The mixture A₅B in a three-dimensional trap, with Coulomb forces

Five bosons A of mass 2 and one particle B of mass 1 move in ℝ³, each with p²/2m + ½mx² (ħ = ω = 1). A pair at distance r has V = 1/r for AA and V = 1/r for AB. E is the ground-state energy.

Bounds, including those on the pairs' levels, are rounded outwards (lower ones down, upper ones up). The gap and its percentage come from the printed numbers.

The total mass is 10 + 1 = 11. Post's identity makes H − 3/2 a sum of pair terms ½wp² + ½kr² + V, with k = mm′/11 and w = (m + m′)²/(11mm′). Bazley's projection certifies their levels.
pair | number | k | w | √(wk) | first order | level ≥
AA | 10 | 4/11 | 4/11 | 0.36364 | 0.5455 + 1.1284 | 1.4067
AB | 5 | 2/11 | 9/22 | 0.2727 | 0.4091 + 0.9213 | 1.1008
So E ≥ 1.5 + 10 × 1.4067 + 5 × 1.1008 = 21.0710.

The internal kinetic energy of A₅ can be reshared, since any normalized mix of pᵢ − P/N, pⱼ − P′/N′ and two species' relative momentum is conjugate to r, with P and P′ their total momenta. A share s from N bosons of total mass M gives like pairs w = 4s/M, and n unlike pairs √w = Σ√(s(N − 1)²/Mn) + √((M + M′)²/11MM′n). A gives 0.91 (was 10/11) to AA and 0.09 (was 1/11) to AB (0.31 s to optimize).
pair | w, rounded down | √(wk) | first order | level ≥
AA | 0.91 × 2/5 ≥ 0.36400 | 0.3638 | 0.5457 + 1.1281 | 1.4069
AB | [√(0.09 × 8/25) + √(11/50)]² ≥ 0.40799 | 0.27236 | 0.4085 + 0.9219 | 1.1004
Now E ≥ 1.5 + 10 × 1.4069 + 5 × 1.1004 = 21.0710.

From above take exp(−½Σar²), with a = 0.18 for AA and 0.088 for AB. A pair has ⟨r²⟩ = (3/2)R and ⟨1/r⟩ = 2/√(πR), where R is its resistance in a network of conductances a. Modes within A have stiffness 5 × 0.18 + 1 × 0.088 = 0.988. Energies are rounded up.
pair | R | (3/4)a(1/m + 1/m′) | (3/4)kR | ⟨V⟩ | all such pairs
AA | 2/0.988 ≈ 2.0243 | 0.1350 | 0.5521 | 0.7931 | 14.8020
AB | (4/5)/0.988 + 1/0.4400 ≈ 3.08244 | 0.0990 | 0.4204 | 0.6427 | 5.8105
With the centre of mass, E ≤ 22.1125.

So 21.0710 ≤ E ≤ 22.1125. The gap 1.0415 is 9.4% of the trial state's Σ|⟨V⟩| = 11.1, and resharing gained nothing. Gaussians of the unrounded widths overshoot the reshared levels by totals of 0.7316 for AA and 0.3099 for AB, leaving under 0.0001 for the trial state's extra kinetic energy and rounding.

Scaling every V gives:
V for AB | A's share to AB | Post | reshared | upper
0.2/r | 0.09 | 11.956 | 11.955 | 12.026
4/r | 0.09 | 43.617 | 43.616 | 49.143